Ground state of a quantum tree with three Dirichlet ends

The wires are AB, BC, BD, DE, DF, DG, FH, FI, GJ, JK, KL, GO, JO, KO of length 1. On each, the Hamiltonian is −d²/dx². At an end marked O, ψ = 0. At the vertices A to L, ψ is continuous and its outgoing slopes add up to zero. Bound the lowest level λ₁.

Bounds are rounded outwards (lower ones down, upper ones up), and the tabulated energies are rounded up. Gaps come from the printed bounds.

The total length is 14, and cutting AB, BC, BD, DE, DF, DG, FH, FI or KL would isolate a part from O, so rearrangement onto an interval with one free end gives λ₁ ≥ π²/784 ≥ 0.0125.

The torsion function w solves −w″ = 1. Its vertex values, named after the vertices, obey Σ(own − neighbour's)/ℓ = Σℓ/2, summed over a vertex's wires, of lengths ℓ:

2A − 2B = 1
−2A + 6B − 2C − 2D = 3
−2B + 2C = 1
−B + 4D − E − F − G = 2
−2D + 2E = 1
−2D + 6F − 2H − 2I = 3
−2D + 6G − 2J = 3
−2F + 2H = 1
−2F + 2I = 1
−2G + 6J − 2K = 3
−2J + 6K − 2L = 3
−2K + 2L = 1

So (A, B, C, D, E, F, G, H, I, J, K, L) = (67, 65, 67, 55, 57, 65, 25, 67, 67, 14, 11, 13)/4.

wire | ℓ | w, with x from the first end | maximum | ∫w | ∫w²
AB | 1 | 67/4 − x²/2 | 67/4 at A | 199/12 | 275.03
BC | 1 | 65/4 + x − x²/2 | 67/4 at C | 199/12 | 275.03
BD | 1 | 65/4 − 2x − x²/2 | 65/4 at B | 181/12 | 228.03
DE | 1 | 55/4 + x − x²/2 | 57/4 at E | 169/12 | 198.36
DF | 1 | 55/4 + 3x − x²/2 | 65/4 at F | 181/12 | 228.03
DG | 1 | 55/4 − 7x − x²/2 | 55/4 at D | 121/12 | 106.36
FH | 1 | 65/4 + x − x²/2 | 67/4 at H | 199/12 | 275.03
FI | 1 | 65/4 + x − x²/2 | 67/4 at I | 199/12 | 275.03
GJ | 1 | 25/4 − 9x/4 − x²/2 | 25/4 at G | 119/24 | 25.22
JK | 1 | 7/2 − x/4 − x²/2 | 7/2 at J | 77/24 | 10.34
KL | 1 | 11/4 + x − x²/2 | 13/4 at L | 37/12 | 9.53
GO | 1 | 25/4 − 23x/4 − x²/2 | 25/4 at G | 77/24 | 13.55
JO | 1 | 7/2 − 3x − x²/2 | 7/2 at J | 11/6 | 4.38
KO | 1 | 11/4 − 9x/4 − x²/2 | 11/4 at K | 35/24 | 2.76

For a positive function, the least value of −w″/w is a lower bound (Barta), so λ₁ ≥ 1/max w ≥ 0.05970. As a trial state, w gives λ₁ ≤ ∫w/∫w² ≈ 138.42/1926.7, at most 0.07185.

A bound on λ₂ comes from the trace of the Green function. Between vertices it is the inverse R of the conductance matrix, and 8R has the lower triangle

A: 29
B: 21 21
C: 21 21 29
D: 13 13 13 13
E: 13 13 13 13 21
F: 13 13 13 13 13 21
G: 5 5 5 5 5 5 5
H: 13 13 13 13 13 21 5 29
I: 13 13 13 13 13 21 5 21 29
J: 2 2 2 2 2 2 2 2 2 4
K: 1 1 1 1 1 1 1 1 1 2 5
L: 1 1 1 1 1 1 1 1 1 2 5 13

Setting ψ = 0 at all vertices lowers no level, and reduces Σ1/λₙ by T = Σℓ(Rᵤᵤ + Rᵤᵥ + Rᵥᵥ)/3 = (71 + 71 + 47 + 47 + 47 + 23 + 71 + 71 + 11 + 11 + 23 + 5 + 4 + 5)/24 = 169/8. It leaves the lowest levels π² and π². So 1/λ₁ ≤ T + 1/π², or λ₁ ≥ 0.04711, and 1/λ₂ ≤ T + 2/π² − 1/0.07185, or λ₂ ≥ 0.134.

The energy of w is 138.42/1926.7 ≈ 0.07184, and its variance is 14/1926.7 − 0.07184² ≈ 0.002105. Temple's bound is 0.07184 − 0.002105/(0.134 − 0.07184), so λ₁ ≥ 0.03797, no better than Barta's 0.05970. Each further step solves −v″ = w and replaces w by v. The table gives its energy and variance, and Temple's bound both with λ₂ ≥ 0.134 and with λ₂ ≥ 0.378, which an exact count of levels proves.

step | upper | variance | lower, with 0.134 | with 0.378 | smaller gap/upper | time so far
1 | 0.071843 | 0.002105 | 0.03797 | 0.06496 | 9.6% | <1 ms
2 | 0.069206 | 1.714×10⁻⁵ | 0.068941 | 0.069150 | 0.081% | 3 ms
3 | 0.06917646 | 1.953×10⁻⁷ | 0.06917344 | 0.06917582 | 0.00093% | 5 ms
4 | 0.06917611871 | 2.26×10⁻⁹ | 0.0691760838 | 0.0691761113 | 1.1×10⁻⁵% | 7 ms